Freezing one spin at a time: a lower bound for a C₁₄H₁₄ dianion with one hexagon in the Hubbard model

The neutral parent is C₁₄H₁₄, with the SMILES [CH2]C(=C)c1c([CH2])cc(C=C)cc1C=C. Its 14 carbons, numbered in that order, have one π orbital each, and the 14 bonds are 1–2–3, 4–5–6, 7–8–9–10, 11–12–13–14, 2–4, 4–12, 5–7 and 8–11. The Hamiltonian is H = −t Σ hᵢⱼ + U Σ nᵢ↑nᵢ↓, where hᵢⱼ = Σσ (c†ᵢσ cⱼσ + h.c.) hops along a bond. Here t = 1 and U = 3, so energies are in units of t.

We bound E₀, the lowest energy of this finite lattice model with 16 π electrons, from below using only 14×14 matrices.

Bounds are rounded outwards (lower ones down, upper ones up), unless marked “about”. Gaps and percentages come from the printed numbers.

The Hückel levels are ±2.382, ±1.799, ±1.549, ±1.329, ±0.780, ±0.563 and 0 (twice), so 16 free electrons close a shell below a gap of 0.563. Minimizing the one-body part and the interaction separately gives about −10.80. From above, the best determinant found, with Sᶻ = 1, gives −3.497 and a matrix-product state of bond dimension 200 gives E₀ ≤ −4.935, a correlation energy of 1.438.

Every multiplet has a state with eight electrons of each spin. Write H = H↑ + H↓, where H↑ has the up spins' one-body terms and half of the interaction. The down electrons don't move in H↑ (a Falicov–Kimball model), so its minimum is found by freezing them on eight atoms, raising those by 1.5, and filling the lowest eight levels. H↓ has the same minimum. There are 3,003 patterns, in 2,211 symmetry classes, and all were bounded in interval arithmetic in 0.2 s. These are the lowest eight and the highest two. A bond is cut if just one of its ends holds a frozen electron.

frozen on | equivalent patterns | bonds cut | moving electrons there | energy ≥
{2, 5, 8, 9, 10, 12, 13, 14} | 1 | 10 | 2.98 | −3.2551
{2, 4, 5, 8, 10, 12, 13, 14} | 1 | 9 | 2.97 | −3.2230
{2, 4, 5, 8, 9, 10, 12, 14} | 1 | 9 | 2.97 | −3.2165
{2, 5, 8, 10, 11, 12, 13, 14} | 1 | 10 | 2.99 | −3.2144
{2, 5, 8, 9, 10, 11, 12, 14} | 1 | 10 | 2.99 | −3.2129
{2, 5, 8, 9, 10, 11, 12, 13} | 1 | 9 | 2.97 | −3.1984
{2, 5, 7, 8, 9, 10, 12, 14} | 1 | 10 | 3.00 | −3.1948
{2, 5, 8, 9, 11, 12, 13, 14} | 1 | 9 | 2.97 | −3.1941
{1, 3, 6, 7, 8, 9, 10, 14} | 1 | 6 | 3.26 | −1.9813
{1, 3, 6, 7, 9, 10, 13, 14} | 1 | 7 | 3.20 | −1.9664

With {2, 5, 8, 9, 10, 12, 13, 14} frozen, the filled levels are −1.685, −1.073, −0.768, −0.500, 0 (twice), 0.349 and 0.423, and the next is 1.720. Before rounding, the filled levels add up to the table's first energy, so E₀ ≥ 2×(−3.2551) = −6.5102. That closes 73% of the distance from −10.80 to the upper bound and leaves 110% of the correlation energy.

Nothing yet makes the frozen and the moving electrons share one density, as the two spins do at Sᶻ = 0 in any multiplet. Adding Σ wᵢ(nᵢ↑ − nᵢ↓) to H↑ and subtracting it from H↓ leaves H unchanged, and keeps the halves mirror images. A moving electron now pays wᵢ and a frozen one −wᵢ. The table gives mean densities per spin and atom for the pattern above, each rounded on its own, and tuned values of w, with w₁ = 0.

equivalent atoms | frozen | moving | trial state | w
1, 3 | 0 | 0.89 | 0.67 | 0
2 | 1 | 0.29 | 0.60 | −0.2
4 | 0 | 0.77 | 0.56 | −0.13
5 | 1 | 0.29 | 0.56 | −0.21
6 | 0 | 0.88 | 0.62 | 0.01
7 | 0 | 0.80 | 0.57 | −0.1
8 | 1 | 0.31 | 0.55 | −0.18
9 | 1 | 0.52 | 0.51 | −0.16
10 | 1 | 0.38 | 0.51 | −0.1
11 | 0 | 0.79 | 0.58 | −0.1
12 | 1 | 0.30 | 0.55 | −0.18
13 | 1 | 0.52 | 0.51 | −0.17
14 | 1 | 0.37 | 0.52 | −0.1

lowest patterns now | bonds cut | filled levels' sum ≥ | Σw over the pattern | energy ≥
{1, 2, 3, 6, 7, 8, 9, 12} | 8 | −3.5687 | −0.81 | −2.7587
{2, 6, 7, 8, 9, 10, 12, 14} | 10 | −3.7685 | −1.01 | −2.7585
{1, 2, 3, 5, 6, 8, 10, 12} | 10 | −3.6182 | −0.86 | −2.7582
{1, 2, 3, 5, 6, 8, 12, 14} | 10 | −3.6177 | −0.86 | −2.7577
{2, 5, 7, 8, 10, 11, 12, 14} | 10 | −3.9275 | −1.17 | −2.7575
{2, 6, 7, 9, 11, 12, 13, 14} | 10 | −3.7575 | −1 | −2.7575

So E₀ ≥ 2×(−2.7587) = −5.5174, and the gap shrinks by 63%, to 41% of the correlation energy. For other U and electron numbers N the same steps give:

U | N | a lowest pattern at w = 0 | bonds cut | E₀ ≥ | with tuned w | E₀ ≤ (determinant)
−4 | 16 | {1, 3, 4, 6, 7, 9, 11, 13} | 14 | −41.129 | −40.643 | −38.447
0.5 | 16 | {2, 5, 8, 9, 10, 12, 13, 14} | 10 | −14.857 | −14.542 | −14.446
2 | 16 | {2, 5, 8, 9, 10, 12, 13, 14} | 10 | −9.611 | −8.707 | −7.486
4 | 16 | {2, 5, 8, 9, 10, 12, 13, 14} | 10 | −3.638 | −2.640 | −0.079
8 | 16 | {2, 4, 5, 8, 9, 11, 12, 13} | 7 | 6.328 | 7.281 | 10.504
16 | 16 | {2, 4, 5, 8, 9, 11, 12, 13} | 7 | 23.583 | 24.360 | 27.529
3 | 14 | {2, 4, 6, 7, 9, 11, 13} | 13 | −10.240 | −10.240 | −8.094
3 | 18 | {2, 4, 5, 7, 8, 9, 10, 11, 12} | 4 | −1.426 | −0.247 | 1.513